Quantum energy of scalar vibrations on a three-dimensional net with coordination 4 and 5 at T = 1/4

The infinite net has sites A, B, C and D in each cell (r₁,r₂,r₃). The bonds are A–B, A–B(0,−1,0), A–C, A–D(0,0,−1), A–D(0,−1,−1), B–C(1,0,0), B–C(1,1,0), B–D, C–D and their translates, where a bare letter means cell 0. Each site has one displacement u, with mass 1 on A, B and 2 on C, D. Bonds have energy ½κ(u − u′)², with κ = 1 on every bond. With ħ and Boltzmann's constant 1, bound W, the excess of the quantum over the classical mean energy per mode.

Bounds are rounded outwards (lower ones down, upper ones up), and the gaps between them come from the printed numbers.

W is the mean of g = T(y coth y − 1), y = 2√x, over the eigenvalues x = ω² of D, the matrix of force constants with each row divided by the mass of its site. As a sum of 2Tx/(x + ν²) over Matsubara frequencies ν, g(x) has derivatives of alternating sign. The absolute entries of D map the site weights (3, 3, 1, 1) to (24, 24, 7, 7), at most 8 times as much, so x ≤ 8.

Each of the two sites A and B has three springs to mass 2 and two springs to mass 1, so Dᵢᵢ = 5 and (D²)ᵢᵢ = 5² + 3×1/2 + 2×1 = 57/2.
Each of the two sites C and D has one spring to mass 2 and three springs to mass 1, so Dᵢᵢ = 2 and (D²)ᵢᵢ = 2² + 1/4 + 3×1/2 = 23/4.

For k = 0, 1, …, the moments mₖ = ⟨xᵏ⟩ begin 1, 7/2, 137/8, 98, 19409/32, 15719/4, 3359369/128, 2865569/16. The means of (8 − x)xᵏ begin 9/2, 87/8, 39, 5679/32, 1845/2, 664695/128.

A Gauss, Radau or Lobatto rule replaces the spectrum by a few weighted nodes with the same moments up to order K, fixing none, one or both ends of x's range as nodes. The others are the roots of a polynomial that is orthogonal under the weight which vanishes at those ends. The rule integrates a Hermite interpolant of g, whose remainder has one sign, so rules with a node at 0 give lower bounds and the others upper bounds.
K = 1: Lobatto gives (9/16) g(0) + (7/16) g(8), so W ≥ 0.509.
   Gauss gives g(7/2), so W ≤ 0.687.
K = 2: Radau gives (39/137) g(0) + (98/137) g(137/28), so W ≥ 0.612.
   Radau gives (54/67) g(29/12) + (13/67) g(8) ≈ 0.4275 + 0.2259, so W ≤ 0.654.
K = 3: Lobatto gives 0.18344 g(0) + 0.68704 g(104/29) + 0.12952 g(8) ≈ 0 + 0.479 + 0.151, so W ≥ 0.630.
   Gauss, from the roots of 104x² − 812x + 1061, gives 0.5900 g(1.659) + 0.4100 g(6.148) ≈ 0.237 + 0.406, so W ≤ 0.643.
K = 4: Radau, from the roots of 4244x² − 37940x + 66803, gives 0.1002 g(0) + 0.5767 g(2.411) + 0.32312 g(6.5287) ≈ 0 + 0.30536 + 0.33206, so W ≥ 0.6374.
   Radau, from the roots of 1628x² − 10652x + 11633, gives 0.494335 g(1.38546) + 0.4327942 g(5.157533) + 0.07287 g(8) ≈ 0.17264 + 0.38336 + 0.08484, so W ≤ 0.6409.
K = 5: Lobatto, from the roots of 46532x² − 353952x + 509991, gives 0.06384 g(0) + 0.5178 g(1.931) + 0.36437 g(5.6755) + 0.05402 g(8) ≈ 0 + 0.23310 + 0.34300 + 0.06289, so W ≥ 0.6389.
   Gauss, from the roots of 17844x³ − 215132x² + 715079x − 567353, gives 0.397844 g(1.1582) + 0.381903 g(3.9522) + 0.220253 g(6.9458) ≈ 0.1205 + 0.2844 + 0.2352, so W ≤ 0.6401.
K = 6: Radau, from the roots of 2269412x³ − 29946352x² + 114059727x − 112857036, gives 0.036124 g(0) + 0.44649 g(1.5384) + 0.337597 g(4.54547) + 0.179785 g(7.11182) ≈ 0 + 0.16918 + 0.27562 + 0.19479, so W ≥ 0.63959.
   Radau, from the roots of 694612x³ − 7382544x² + 21345939x − 14997732, gives 0.34071 g(1.0402) + 0.35475 g(3.3022) + 0.26963 g(6.2859) + 0.03491 g(8) ≈ 0.09455 + 0.23409 + 0.27063 + 0.04064, so W ≤ 0.63991.

Gaps are relative to the last row's midpoint, W ≈ 0.640, and some odd K are skipped.
K | W ≥ | W ≤ | gap/W
6 | 0.63959 | 0.63991 | 0.050%
7 | 0.63968 | 0.63980 | 0.019%
8 | 0.639732 | 0.639768 | 0.0056%
10 | 0.6397527 | 0.6397565 | 0.00059%
12 | 0.63975425 | 0.63975470 | 7.0×10⁻⁵%
These rules and 16 exact moments took 0.2 s. The Wigner–Kirkwood series begins 7/6 − 137/90 + 448/135 − 38818/4725 ≈ −5.252, with growing terms. Over a range of T, K = 8 gives:
T | W ≥ | W ≤
1 | 0.270691 | 0.270692
1/2 | 0.457737 | 0.457738
1/4 | 0.639732 | 0.639768
1/8 | 0.75718 | 0.75792
1/16 | 0.8183 | 0.8203

Taking diagonal elements on A alone, with moments 1, 5, 57/2, 173, 8769/8, 28691/4, …, bounds its kinetic energy per coordinate: 0.54628530 ≤ ⟨p²/2m⟩ ≤ 0.54628545, where classically it is 1/8.